How much frustration a ferromagnet on the J₁–J₂–J₃ triangular lattice survives, J = (−1, J₂, −1)

Spins 1/2 sit on the infinite J₁–J₂–J₃ triangular lattice. Its 2D cell has one site (A), and A(1,0) is A shifted by (1,0) cells. Each cell's nine bonds form three symmetry classes:
class 1, J₁ = −1: A–A(1,0), A–A(0,1), A–A(1,−1) (first neighbours, making a connected net)
class 2, J₂ > 0: A–A(1,1), A–A(2,−1), A–A(1,−2) (second neighbours, making separate nets)
class 3, J₃ = −1: A–A(2,0), A–A(0,2), A–A(2,−2) (third neighbours, making separate nets)
H = Σ J Sᵢ·Sⱼ counts each bond once, with ħ = 1. Bound J₂*, the largest J₂ at which the fully polarized state is a ground state.

Bounds are rounded outwards (lower ones down, upper ones up). Gaps and percentages come from the printed bounds.

Let p₁, p₂, p₃ average the singlet projector Π = 1/4 − S·S by class. A cell's energy exceeds the polarized state's by 3p₁ − 3J₂p₂ + 3p₃. Three spins obey aΠ₁₂ + bΠ₂₃ ≥ Π₁₃/(1/a + 1/b) for a, b > 0, like conductances in series. The path A–A(2,0)–A(1,1) spans a class-2 bond. Sharing each ferromagnetic coupling among that path's symmetry copies gives 1 to its one class-1 bond and 1 to its one class-3 bond. So J₂* ≥ 1/(1 + 1) = 1/2.

To test a magnon, tilt the spins by small angles proportional to u = 1 on A, changing sign with each step along the second axis. A bond's Π is then proportional to (Δu)², and by class Σ(Δu)² is 2 × 2² = 8, 2 × 2² = 8 and 0. So J₂* ≤ 8/8 = 1.

Each of these optimized states lies below the polarized one for J₂ over its entry, by interval arithmetic.
state | J₂* ≤
two unentangled spins, repeated by (1,0) (1,−2), with p₂ = 0.33 | 1.001
one 16-site cluster, repeated by (4,−4) (1,3), with p₂ = 0.37 | 0.945
one 14-site cluster joined by two 4-site and one 2-site gate, repeated by (3,4) (2,−2), with p₂ = 0.38 | 0.931
A search for compact bound states of two, three or four magnons found none that beats one magnon.

Spread the coefficients of 3p₁ − 3J₂p₂ + 3p₃ over a cluster to make an operator W, perhaps with added terms whose weights cancel over equivalent places. If W ≥ 0, then summing its symmetry copies shows that no state lies below the polarized one, so J₂* ≥ J₂. Here are six of 50 clusters tried with tuned weights, each the best trade-off of bound and simplicity in its size range, except V, picked as a weaker contrast:
I, a 5-site simplex: A, A(0,1), A(2,0), A(1,1), A(1,−1)
II, a 5-site simplex with three of its 31 neighbours: A, A(0,1), A(2,0), A(1,1), A(1,−1), A(2,−1), A(−1,1), A(0,2)
III, a 5-site simplex with six of its 28 neighbours: A, A(1,0), A(−1,0), A(0,−1), A(1,−1), A(1,−2), A(−1,2), A(0,−2), A(2,−2), A(−1,−1), A(2,−1)
IV, a tetrahedron with nine of its 30 neighbours: A, A(1,0), A(0,−1), A(−1,1), A(−2,0), A(0,2), A(2,−2), A(1,1), A(−1,−1), A(2,−1), A(−2,1), A(1,−2), A(−1,2)
V, A with twelve of its 18 neighbours: A, A(1,0), A(−1,0), A(0,1), A(0,−1), A(1,−1), A(−1,1), A(1,1), A(−1,−1), A(2,−1), A(−2,1), A(1,−2), A(−1,2)
VI, a 5-site simplex with ten of its 30 neighbours: A, A(1,0), A(−1,0), A(0,1), A(0,−1), A(1,−1), A(−1,1), A(1,1), A(−1,−1), A(2,−2), A(−2,2), A(2,−1), A(−2,1), A(1,−2), A(−1,2)
The table has the best J₂ at which a search by Newton's method certified each, to 0.001, with the number of free weights in brackets.
cluster | sites | equal weights | tuned weights | added pair terms | added four-site terms | gap relative to 0.931 | seconds
I | 5 | 0.728 | 0.742 (3) | none free | 0.748 (4) | 20% | 0.2
II | 8 | 0.677 | 0.762 (11) | 0.762 (12) | 0.773 (72) | 17% | 0.9
III | 11 | 0.653 | 0.800 (20) | 0.805 (24) | not run | 14% | 4
IV | 13 | 0.721 | 0.827 (7) | 0.828 (10) | not run | 11% | 6
V | 13 | 0.628 | 0.798 (5) | none free | not run | 14% | 2
VI | 15 | 0.736 | 0.826 (19) | 0.832 (26) | not run | 11% | 56

At J₂ = 0.82, number the sites of IV from 1 to 13 and share out these weights evenly:
Π, class 1, total 3: 1.1 over 1–2, 1–3, 1–4; 0.9 over 2–8, 2–10, 3–9, 3–12, 4–11, 4–13; 1 over 5–9, 5–11, 6–8, 6–13, 7–10, 7–12
Π, class 2, total −2.46: −1 over 1–8, 1–9, 1–10, 1–11, 1–12, 1–13; −0.4 over 2–3, 2–4, 3–4; −0.7 over 2–6, 2–7, 3–5, 3–7, 4–5, 4–6; −0.1 over 8–10, 9–12, 11–13; −0.26 over 8–13, 9–11, 10–12
Π, class 3, total 3: 1.2 over 1–5, 1–6, 1–7; 1.8 over 2–12, 2–13, 3–10, 3–11, 4–8, 4–9
Interval Cholesky factorization proves W ≥ 0.0064 outside the polarized multiplet, where it vanishes, so J₂* ≥ 0.82. The table's 0.827 comes from a separate certificate at that J₂, with the weights tuned to seven decimals.

The best lower bound is the table's entry for VI with added pair terms, whose certificate isn't printed. So 0.832 ≤ J₂* ≤ 0.931. Cluster VI closes 77% of the distance from 0.5 to 0.931. The softest single magnon found would put the threshold at 1.000, which the state of one 14-site cluster joined by two 4-site and one 2-site gate proves too high by at least 0.069.